Lowest level of an undecomino with repulsive and attractive walls

· A · ·
B C D ·
E F G H
I J K ·

In the union of these 11 unit squares, a particle has the energy ∫|∇ψ|² + ∮αψ², so that ∂ψ/∂n + αψ = 0 on the boundary. Here α = −0.5 along the left of BEI and the bottom of H; and α = 2 on every other wall. Bound the lowest eigenvalue λ, in the continuum, and decide its sign. Which shared edges matter most to the lower bound?

Bounds are rounded outwards (lower ones down, upper ones up). Gaps and losses come from the printed numbers.

A constant ψ gives λ ≤ (2×12 − 0.5×4)/11 = 2. Along a straight run of squares, the energy per unit probability is at least the lowest level of an interval with the same length and end coefficients.

direction | runs | length | α at the ends | level ≥
along x | A | 1 | 2, 2 | 2.9606
along x | BCD, IJK | 3 | −0.5, 2 | −0.2140
along x | EFGH | 4 | −0.5, 2 | −0.2381
along y | ACFJ | 4 | 2, 2 | 0.3997
along y | BEI, DGK | 3 | 2, 2 | 0.6319
along y | H | 1 | −0.5, 2 | 0.3308

No square's two runs are cheaper than H's, so slicing gives λ ≥ 0.0927.

From above, try a piecewise bilinear ψ with these corner values:

 ·  0  1  ·  ·
 8  4  3  1  ·
20 12  6  2  0
20 12  6  3  1
 8  5  3  1  ·

Summed over A to K, ∫|∇ψ|² = (58 + 832 + 280 + 82 + 384 + 216 + 76 + 30 + 748 + 262 + 76)/6 = 1522/3 and ∫ψ² = (172 + 4768 + 1540 + 364 + 9408 + 3024 + 688 + 96 + 4924 + 1648 + 418)/36 = 13525/18. The integral of ψ² is 2461/3 where α = −0.5 and 371/3 where α = 2. So λ ≤ 6201/13525 ≤ 0.4585.

Hersch's method gives each shared edge its own number p, and adds p∫ψ² over that edge to the energy on one side and −p∫ψ² on the other, which changes nothing in total. Each square then separates into intervals with these Robin coefficients at their ends (α at walls), and λ is at least the lowest square's level. The table gives each interval's two coefficients and its ground state, with rounded constants and coordinates measured within the square, and adds up the exact levels, each rounded down.

square | x ends: ground state | y ends: ground state | level ≥
A | (2, 2): cos(1.72x − 0.86) | (−1.615, 2): sinh(1.60(1−y) + 1.1) | 2.9606 − 2.5616 = 0.3990
B | (−0.5, 0.499): cosh(0.501(1−x) + 3.2) | (−0.324, 2): sin(0.805(1−y) + 0.38) | −0.2506 + 0.6488 = 0.3982
C | (−0.499, 0.684): sinh(0.384(1−x) + 0.63) | (−0.315, 1.615): sin(0.739(1−y) + 0.43) | −0.1474 + 0.5457 = 0.3983
D | (−0.684, 2): sinh(0.190(1−x) + 0.095) | (−0.444, 2): sin(0.660(1−y) + 0.32) | −0.0362 + 0.4353 = 0.3991
E | (−0.5, 0.537): sinh(0.478(1−x) + 1.4) | (0.337, 0.324): cos(0.791y − 0.40) | −0.2288 + 0.6261 = 0.3973
F | (−0.537, 0.666): sinh(0.468(1−x) + 0.87) | (0.336, 0.315): cos(0.786y − 0.40) | −0.2194 + 0.6170 = 0.3976
G | (−0.666, 0.634): cosh(0.677(1−x) + 1.7) | (0.48, 0.444): cos(0.926y − 0.48) | −0.4590 + 0.8568 = 0.3978
H | (−0.634, 2): sin(0.259(1−x) + 0.13) | (−0.5, 2): sin(0.575(1−y) + 0.28) | 0.0672 + 0.3308 = 0.3980
I | (−0.5, 0.539): sinh(0.477(1−x) + 1.4) | (2, −0.337): sin(0.791y + 0.38) | −0.2276 + 0.6263 = 0.3987
J | (−0.539, 0.652): sinh(0.479(1−x) + 0.94) | (2, −0.336): sin(0.793y + 0.38) | −0.2299 + 0.6280 = 0.3981
K | (−0.652, 2): sin(0.174(1−x) + 0.087) | (2, −0.48): sin(0.607y + 0.29) | 0.0303 + 0.3685 = 0.3988

Hence λ ≥ 0.3973, set by E. Subdividing tightens this. Each row below uses the optimal p on its grid for the lower bound, and Rayleigh–Ritz with piecewise biquadratic functions for the upper one. The best trial state's kinetic energy is 0.676. Graded parts grow as 1:3:5:… from both ends.

parts per side | numbers p | functions | lower | upper | gap/kinetic energy | time
1 | 14 | 61 | 0.3980 | 0.4049 | 1.0% | 7 ms
2 equal | 72 | 209 | 0.4005 | 0.4036 | 0.46% | 20 ms
4 graded | 320 | 769 | 0.40234 | 0.40313 | 0.12% | 40 ms
8 graded | 1344 | 2945 | 0.40284 | 0.40305 | 0.031% | 0.1 s
16 graded | 5504 | 11521 | 0.402985 | 0.403038 | 0.0078% | 0.4 s

The attraction is too weak to pull λ below zero, which slicing is the first to prove.

The undivided squares give 0.3980 with optimal p. Here one edge at a time is held at p = 0, a plain Neumann cut, and the others are re-optimized.

edge | size of its best p | λ ≥ | loss
E–I | 0.34 | 0.2939 | 0.1041
B–E | 0.32 | 0.2985 | 0.0995
E–F | 0.54 | 0.3149 | 0.0831
A–C | 1.62 | 0.3238 | 0.0742
I–J | 0.54 | 0.3555 | 0.0425
B–C | 0.50 | 0.3588 | 0.0392
F–G | 0.67 | 0.3638 | 0.0342
C–D | 0.68 | 0.3773 | 0.0207
J–K | 0.65 | 0.3805 | 0.0175
F–J | 0.34 | 0.3827 | 0.0153
G–H | 0.63 | 0.3829 | 0.0151
C–F | 0.32 | 0.3842 | 0.0138
G–K | 0.48 | 0.3886 | 0.0094
D–G | 0.44 | 0.3897 | 0.0083

The largest p, 1.62 at A–C, isn't the most needed: its two squares hold 6.8% of the best trial state, and those of E–I hold 51%.